Boundary terms in a cluster bound for the spinless t–V model on a chain with hexagons and six sites per cell at n = 1/2

Spinless fermions move on an infinite one-dimensional lattice with sites A, B, C, D, E and F in each cell. Each cell's bonds, with the far end's cell offset in brackets, are of three types:
  α: A–C
  β: A–D, B–C, A–B(1), C–D(1)
  γ: B–F, D–E
Coordination numbers are 3 for A, B, C and D, and 1 for E and F.

  H = Σ_bonds [−t T_ij + V q_i q_j],

with T_ij = c†_i c_j + h.c. and q_i = n_i − ½. Here t = 1 and V = 2. There are n = 1/2 fermions per site, or 3 per cell, and e is the ground-state energy per site.

Take the cluster A0 B0 C0 A1 B1 C1 D1 E1 F1, with sites numbered 1 to 9 in that order. Sites are named by position, so B1 is site B of cell 1. Which equalities between the means of equivalent operators raise its lower bound on e most, once the weights of H's own terms are optimized?

Bounds are rounded outwards (lower ones down, upper ones up). Gaps and percentages come from the printed numbers.

Averaging a ground state over the lattice's symmetries keeps its energy and gives equivalent terms equal means. The equivalent sites are A ~ C, B ~ D and E ~ F. So if a cluster operator h has the same total coefficient, for each type of term, as one cell of H, then 6e = ⟨h⟩, which is at least the lowest level λ of h over all sectors of particle number. Particle–hole symmetry makes a chemical potential unnecessary. A cluster's means refer to the lowest state of h, or to a mixture if there are several. The cluster has the bonds α 13 46, β 15 23 37 47 56, γ 59 78. Equal weights give
  h = −0.5(T_13 + T_46) − 0.8(T_15 + T_23 + T_37 + T_47 + T_56) − (T_59 + T_78) + (q_1 q_3 + q_4 q_6) + 1.6(q_1 q_5 + q_2 q_3 + q_3 q_7 + q_4 q_7 + q_5 q_6) + 2(q_5 q_9 + q_7 q_8),
and e ≥ −0.98984. The largest sector has 126 states. Some of the means that should agree are (uncertified)
  T_13 0.318, T_46 0.768;
  q_1 q_3 −0.093, q_4 q_6 −0.205;
  T_15 0.452, T_23 0.828, T_37 0.261, T_47 0.362, T_56 0.342;
  q_1 q_5 −0.127, q_2 q_3 −0.214, q_3 q_7 −0.075, q_4 q_7 −0.099, q_5 q_6 −0.100;
  T_59 0.707, T_78 0.817;
  q_5 q_9 −0.187, q_7 q_8 −0.210.
The optimized weights round to
  h = −0.75 T_13 − 0.25 T_46 − T_15 − 0.59 T_23 − 1.15 T_37 − 0.63 T_47 − 0.63 T_56 − 0.95 T_59 − 1.05 T_78 + 2.66 q_1 q_3 − 0.66 q_4 q_6 + 1.86 q_1 q_5 + 0.53 q_2 q_3 + 2.58 q_3 q_7 + 1.62 q_4 q_7 + 1.41 q_5 q_6 + 2.09 q_5 q_9 + 1.91 q_7 q_8.
With 0, 1, 2, … fermions the lowest levels are about 3.50, −1.04, −4.61, −5.660, −5.664, −5.664, −5.660, −4.61, −1.04, 3.50. The proved minimum gives e ≥ −5.66387/6 ≥ −0.94398. A separate certificate, not shown, has less rounded coefficients, and its own minimum over all particle numbers gives −0.94395.

Upper bounds come from trial states. Uncorrelated sites, filled at random, have energy 0. A Hartree–Fock state in a doubled cell (densities that differ by up to 0.69 on equivalent sites) gives e ≤ −0.89300. Matrix-product states of bond dimension 16, 40 and 100 give e ≤ −0.90974, −0.91018 and −0.91019. A gap is the distance from a lower bound to −0.91019, relative to the energy 0.91019 gained over the uncorrelated sites.

If operators O₁ and O₂ are equivalent in the lattice, a multiple of O₁ − O₂ may be added to h, and the best one forces ⟨O₁⟩ = ⟨O₂⟩. For the five types of operator whose means disagree most, among simple ones on up to three orbitals, imposing just the most violated relation gives
  T_36 − T_14, with mean 0.090: e ≥ −0.94386;
  T_18 − T_68, with mean 0.066: e ≥ −0.94384;
  q_3 T_48 − q_6 T_19, with mean 0.028: e ≥ −0.94295;
  q_4 T_16 − q_6 T_34, with mean 0.027: e ≥ −0.94382;
  q_6 T_48 − q_1 T_38, with mean 0.026: e ≥ −0.94361.
Each step below makes such trials and keeps the best, reoptimizing all coefficients. An arrow is a translation, and ~ another symmetry.
step | O₁ | O₂ | their sites | ⟨O₁⟩, ⟨O₂⟩ before | both after | lower bound | its rise as a share of the starting gap
1 | q_3 T_48 | q_6 T_19 | C0 A1 E1 ~ C1 A0 F1 | −0.002, −0.030 | −0.015 | −0.94295 | 3.0%
2 | q_3 q_6 | q_1 q_4 | C0 C1 ~ A0 A1 | −0.080, −0.105 | −0.086 | −0.94238 | 1.7%
3 | q_9 T_48 | q_9 T_38 | F1 A1 E1 ~ F1 C0 E1 | 0.072, 0.042 | 0.047 | −0.94164 | 2.2%
4 | q_1 q_2 | q_3 q_5 | A0 B0 ~ C0 B1 | 0.085, 0.069 | 0.074 | −0.94041 | 3.6%
5 | q_1 T_35 | q_3 T_12 | A0 C0 B1 ~ C0 A0 B0 | −0.087, −0.104 | −0.095 | −0.93901 | 4.1%
6 | q_6 T_48 | q_3 T_19 | C1 A1 E1 ~ C0 A0 F1 | 0.092, 0.071 | 0.076 | −0.93824 | 2.3%
7 | q_3 q_9 | q_1 q_8 | C0 F1 ~ A0 E1 | −0.089, −0.103 | −0.089 | −0.93774 | 1.5%
8 | q_4 T_38 | q_1 T_69 | A1 C0 E1 ~ A0 C1 F1 | −0.002, −0.020 | −0.007 | −0.93747 | 0.8%
9 | T_39 | T_68 | C0 F1 ~ C1 E1 | −0.215, −0.246 | −0.222 | −0.93714 | 1.0%
10 | q_4 T_17 | q_6 T_35 | A1 A0 D1 ~ C1 C0 B1 | 0.035, 0.019 | 0.026 | −0.93693 | 0.6%
11 | T_68 | T_18 | C1 E1 ~ A0 E1 | −0.212, −0.244 | −0.222 | −0.93670 | 0.7%
12 | q_6 T_48 | q_1 T_38 | C1 A1 E1 ~ A0 C0 E1 | 0.078, 0.066 | 0.073 | −0.93623 | 1.4%

At step 5 the largest mismatch, 0.073 between T_36 and T_14, would have gained 0.00007, against 0.00140 for the one kept.

Optimizing the weights of H's terms imposes 12 relations and gives −0.94395. Whole families add to that:
family | more relations | lower bound | share of that gap closed
+ q_k T_ij | 54 | −0.93795 | 18%
+ q_i q_j | 13 | −0.93983 | 12%
+ T_ij | 4 | −0.94301 | 2.8%
+ the families on up to two orbitals together | 17 | −0.93841 | 16%
+ the families on up to three orbitals together | 71 | −0.93415 | 29%
The single families' largest mismatches at the optimized weights are q_3 T_48 −0.002 against q_6 T_19 −0.030; q_1 q_2 0.089 against q_3 q_5 0.070; T_36 −0.099 against T_14 −0.189.
The last row took 5 s from a warm start, and the twelve chosen relations reach 79% of its gain over their starting point.

The gap 0.02396 of the best bound splits among the terms of H by the difference of their uncertified means:
term | coefficient per site | mean in the bound | in the best trial state | part of the gap
T_ij on α bonds | −1/6 | 0.6376 | 0.6549 | −0.0029
q_i q_j on α bonds | 1/3 | −0.1742 | −0.1786 | −0.0015
T_ij on β bonds | −2/3 | 0.3723 | 0.3278 | 0.0297
q_i q_j on β bonds | 4/3 | −0.1105 | −0.0957 | 0.0197
T_ij on γ bonds | −1/3 | 0.7332 | 0.7765 | −0.0144
q_i q_j on γ bonds | 2/3 | −0.1949 | −0.2048 | −0.0066

Result: −0.93415 ≤ e ≤ −0.91019, a gap of 2.6%. The lower bound comes from adding the families on up to three orbitals together, by a separate certificate that is not shown. The best mean-field energy found, −0.89300, is too high by 0.01719 to 0.04115.